From D towards DQG, one inequality at a time: the H₆²⁺ pyramid at 1 Å, (4e, 6o)

The 6 protons form a pentagonal pyramid (apex last), whose edges all have the length 1 Å. H is the Coulomb Hamiltonian of 4 electrons in all 6 orbitals of STO-6G, taken as natural orbitals of the lowest ¹A′. This finite model is defined by its integrals in double precision, and its lower bounds say nothing about the continuum.

Orbitals (Cs labels; main atomic weights):
1 (a′): σ; H6 1s 33%, H3/H5 1s 27%, H1/H2 1s 26%
2 (a″): σ; H3/H5 1s 65%, H1/H2 1s 35%
3 (a′): σ; H1/H2 1s 56%, H4 1s 33%
4 (a″): σ*; H1/H2 1s 65%, H3/H5 1s 35%
5 (a′): σ*; H6 1s 66%, H1/H2 1s 15%
6 (a′): σ*; H3/H5 1s 54%, H4 1s 42%

The determinant Φ with occupations |220000⟩ lies at −1.6590 hartree. E is H's lowest singlet eigenvalue, in millihartree (mEh) from there, and −E will be called the correlation energy. Starting from the D lower bound, how much does each short violated inequality of type Q or G buy?

Energy bounds are rounded outwards (lower ones down, upper ones up). The gaps and percentages that follow come from the printed numbers.

⟨H⟩ is linear in the one- and two-electron density matrices (the moments), so its minimum under conditions that every state obeys is a lower bound, here certified in interval arithmetic. The minimizing moments are called the optimum. With annihilators a, occupations n = a†a and their total N, ⟨B†B⟩ ≥ 0 for any linear combination B of monomials aa (D), a†a† (Q) or a†a (G). The moments are spin-invariant, and obey the sum rules ⟨X(N − 4)⟩ = ⟨XS_z⟩ = 0 for X = 1 or a†a.

Full CI (57 ¹A′ functions) gives a state Ψ with the leading weights |220000⟩ 0.483, |202000⟩ 0.482, |111100⟩ 0.022, |200011⟩ 0.0065, |020020⟩ 0.0019, |002020⟩ 0.0018 and occupations 1.966, 0.993, 0.993, 0.024, 0.015, 0.009. With such a weight, Φ may lie well above the Hartree–Fock determinant, which would make relative gaps look smaller. Another singlet has practically the same energy, so an optimum may resemble a mixture of states more than Ψ. Ψ proves E ≤ −103.6 and is numerically exact, so a lower bound's gap to that is its own slack. D gives E ≥ −551.6, a gap of 432% of the correlation energy, and DQG gives E ≥ −125.0 (21%, in 0.04 s). Each step below finds a few monomials that expose a violation in the last optimum, imposes the condition on all their combinations (a small block of its matrix), and minimizes again. Progress is given as a share of the way from D to DQG. Moments are uncertified, and those of the D optimum include the occupations 1.933, 0.990, 0.990, 0.024, 0.039, 0.025.

Step 1. The optimum violates G on orbitals 1, 2 [σ]. Take B₁ = a†₂↓a₁↓ and B₂ = a†₁↑a₂↑.
rounded mean of | Ψ | D
B₁†B₁ = n₁↓(1−n₂↓) = n₁↓ − n₁↓n₂↓ | 0.499 | 0.488
B₂†B₂ = (1−n₁↑)n₂↑ = n₂↑ − n₁↑n₂↑ | 0.012 | 0.017
B₁†B₂ = a†₁↓a₂↓a†₁↑a₂↑ = a†₁↑a†₁↓a₂↓a₂↑ | 0.000 | −1.023
In the last column the cross term's size exceeds the Cauchy–Schwarz limit √(0.488×0.017) = 0.091. For B = B₁ + B₂, ⟨B†B⟩ = 0.488 + 0.017 − 2×1.023 = −1.541, against 0.511 in Ψ. Then E ≥ −502.2, up by 49.4, and 12% of the way.

Step 2. The optimum violates G on orbitals 1, 3 [σ]. Take B₁ = a†₁↑a₃↑ and B₂ = a†₃↓a₁↓.
rounded mean of | Ψ | after step 1
B₁†B₁ = (1−n₁↑)n₃↑ = n₃↑ − n₁↑n₃↑ | 0.012 | 0.027
B₂†B₂ = n₁↓(1−n₃↓) = n₁↓ − n₁↓n₃↓ | 0.499 | 0.013
B₁†B₂ = a†₃↑a₁↑a†₃↓a₁↓ = a†₃↑a†₃↓a₁↓a₁↑ | 0.000 | −1.430
In the last column the cross term's size exceeds the Cauchy–Schwarz limit √(0.027×0.013) = 0.019. For B = B₁ + B₂, ⟨B†B⟩ = 0.027 + 0.013 − 2×1.430 = −2.820, against 0.511 in Ψ. Then E ≥ −320.1, up by 182.1, and 54% of the way.

Step 3. The optimum violates G on orbital 1 [σ]. For B = a†₁↑a₁↓, B†B = (1−n₁↑)n₁↓ = n₁↓ − n₁↑n₁↓ has the mean 0.011 in Ψ, but −0.395 in that optimum. Then E ≥ −275.0, up by 45.1, and 65% of the way.

Step 4. The optimum violates G on orbitals 1, 3 [σ]. Take B₁ = a†₁↑a₃↓ and B₂ = a†₁↑a₁↓.
rounded mean of | Ψ | after step 3
B₁†B₁ = (1−n₁↑)n₃↓ = n₃↓ − n₁↑n₃↓ | 0.005 | 0.054
B₂†B₂ = (1−n₁↑)n₁↓ = n₁↓ − n₁↑n₁↓ | 0.011 | 0.000
B₁†B₂ = (1 − n₁↑)a†₃↓a₁↓ | 0.000 | −0.178
In the last column B₂ has a mean square of about zero, which by Cauchy–Schwarz leaves no room for such a cross term. For B = B₁ + B₂, ⟨B†B⟩ = 0.054 + 0.000 − 2×0.178 = −0.302, against 0.016 in Ψ. Then E ≥ −274.9, up by 0.1, and 65% of the way.

Step 5. The optimum violates G on orbitals 1 [σ] and 5 [σ*]. Take B₁ = a†₁↑a₁↓ and B₂ = a†₁↑a₅↓.
rounded mean of | Ψ | after step 4
B₁†B₁ = (1−n₁↑)n₁↓ = n₁↓ − n₁↑n₁↓ | 0.011 | 0.000
B₂†B₂ = (1−n₁↑)n₅↓ = n₅↓ − n₁↑n₅↓ | 0.004 | 0.000
B₁†B₂ = (1 − n₁↑)a†₁↓a₅↓ | −0.001 | −0.077
In the last column B₁ has a mean square of about zero, which by Cauchy–Schwarz leaves no room for such a cross term. For B = B₁ + B₂, ⟨B†B⟩ = 0.000 + 0.000 − 2×0.077 = −0.154, against 0.013 in Ψ. Then E ≥ −263.4, up by 11.5, and 68% of the way.

Step 6. The optimum violates G on orbitals 1, 2 [σ] and 6 [σ*]. Take B₁ = a†₂↑a₆↓ and B₂ = a†₁↑a₂↓.
rounded mean of | Ψ | after step 5
B₁†B₁ = (1−n₂↑)n₆↓ = n₆↓ − n₂↑n₆↓ | 0.004 | 0.023
B₂†B₂ = (1−n₁↑)n₂↓ = n₂↓ − n₁↑n₂↓ | 0.005 | 0.021
B₁†B₂ = a†₆↓a₂↑a†₁↑a₂↓ = −a†₁↑a†₆↓a₂↓a₂↑ | 0.000 | 0.101
In the last column the cross term's size exceeds the Cauchy–Schwarz limit √(0.023×0.021) = 0.022. For B = B₁ − B₂, ⟨B†B⟩ = 0.023 + 0.021 − 2×0.101 = −0.158, against 0.009 in Ψ. Then E ≥ −261.6, up by 1.8, and 68% of the way.

Step 7. The optimum violates G on orbitals 1, 2, 3 [σ] and 4 [σ*]. Take B₁ = a†₂↓a₄↓ and B₂ = a†₁↑a₃↑.
rounded mean of | Ψ | after step 6
B₁†B₁ = (1−n₂↓)n₄↓ = n₄↓ − n₂↓n₄↓ | 0.010 | 0.037
B₂†B₂ = (1−n₁↑)n₃↑ = n₃↑ − n₁↑n₃↑ | 0.012 | 0.028
B₁†B₂ = a†₄↓a₂↓a†₁↑a₃↑ = −a†₁↑a†₄↓a₃↑a₂↓ | 0.000 | 0.154
In the last column the cross term's size exceeds the Cauchy–Schwarz limit √(0.037×0.028) = 0.032. For B = B₁ − B₂, ⟨B†B⟩ = 0.037 + 0.028 − 2×0.154 = −0.243, against 0.022 in Ψ. Then E ≥ −243.5, up by 18.1, and 72% of the way.

Step 8. The optimum violates G on orbitals 1, 3 [σ] and 6 [σ*]. Take B₁ = a†₃↑a₆↓ and B₂ = a†₁↑a₃↓.
rounded mean of | Ψ | after step 7
B₁†B₁ = (1−n₃↑)n₆↓ = n₆↓ − n₃↑n₆↓ | 0.004 | 0.011
B₂†B₂ = (1−n₁↑)n₃↓ = n₃↓ − n₁↑n₃↓ | 0.005 | 0.000
B₁†B₂ = a†₆↓a₃↑a†₁↑a₃↓ = −a†₁↑a†₆↓a₃↓a₃↑ | 0.000 | −0.093
In the last column B₂ has a mean square of about zero, which by Cauchy–Schwarz leaves no room for such a cross term. For B = B₁ + B₂, ⟨B†B⟩ = 0.011 + 0.000 − 2×0.093 = −0.175, against 0.009 in Ψ. Then E ≥ −235.2, up by 8.3, and 74% of the way.

Step 9. The optimum violates G on orbitals 1, 2, 3 [σ]. Take B₁ = a†₂↑a₃↓ and B₂ = a†₁↑a₂↓.
rounded mean of | Ψ | after step 8
B₁†B₁ = (1−n₂↑)n₃↓ = n₃↓ − n₂↑n₃↓ | 0.493 | 0.150
B₂†B₂ = (1−n₁↑)n₂↓ = n₂↓ − n₁↑n₂↓ | 0.005 | 0.023
B₁†B₂ = a†₃↓a₂↑a†₁↑a₂↓ = −a†₁↑a†₃↓a₂↓a₂↑ | 0.001 | −0.138
In the last column the cross term's size exceeds the Cauchy–Schwarz limit √(0.150×0.023) = 0.059. For B = B₁ + B₂, ⟨B†B⟩ = 0.150 + 0.023 − 2×0.138 = −0.103, against 0.500 in Ψ. Then E ≥ −234.7, up by 0.5, and 74% of the way.

Step 10. The optimum violates Q on orbitals 1, 3 [σ]. Take B₁ = a†₃↑a†₃↓ and B₂ = a†₁↑a†₁↓.
rounded mean of | Ψ | after step 9
B₁†B₁ = (1−n₃↑)(1−n₃↓) = 1 − n₃↑ − n₃↓ + n₃↑n₃↓ | 0.492 | 0.190
B₂†B₂ = (1−n₁↑)(1−n₁↓) = 1 − n₁↑ − n₁↓ + n₁↑n₁↓ | 0.005 | 0.054
B₁†B₂ = a₃↓a₃↑a†₁↑a†₁↓ = a†₁↑a†₁↓a₃↓a₃↑ | 0.000 | −0.154
In the last column the cross term's size exceeds the Cauchy–Schwarz limit √(0.190×0.054) = 0.101. For B = B₁ + B₂, ⟨B†B⟩ = 0.190 + 0.054 − 2×0.154 = −0.064, against 0.497 in Ψ. Then E ≥ −232.6, up by 2.1, and 75% of the way.

Some later steps, taken in the same way:
step | type | the block's lowest eigenvalue | E ≥ | of the way | gap over −E
15 | G | −0.034 | −203.2 | 82% | 96%
20 | G | −0.022 | −195.1 | 84% | 88%
30 | G | −0.0050 | −184.0 | 86% | 78%
40 | G | −0.0021 | −180.1 | 87% | 74%

At step 10, withdrawing the block of step 1, 2, 3, 4, 5, 6, 7, 8, 9 or 10 would cost 111.1, 2.4, under 0.1, 1.0, 13.9, 16.7, 25.7, 10.9, 0.8 or 2.1 mEh. After step 40, the whole matrices still have an eigenvalue of −0.039 in Q and −0.097 in G.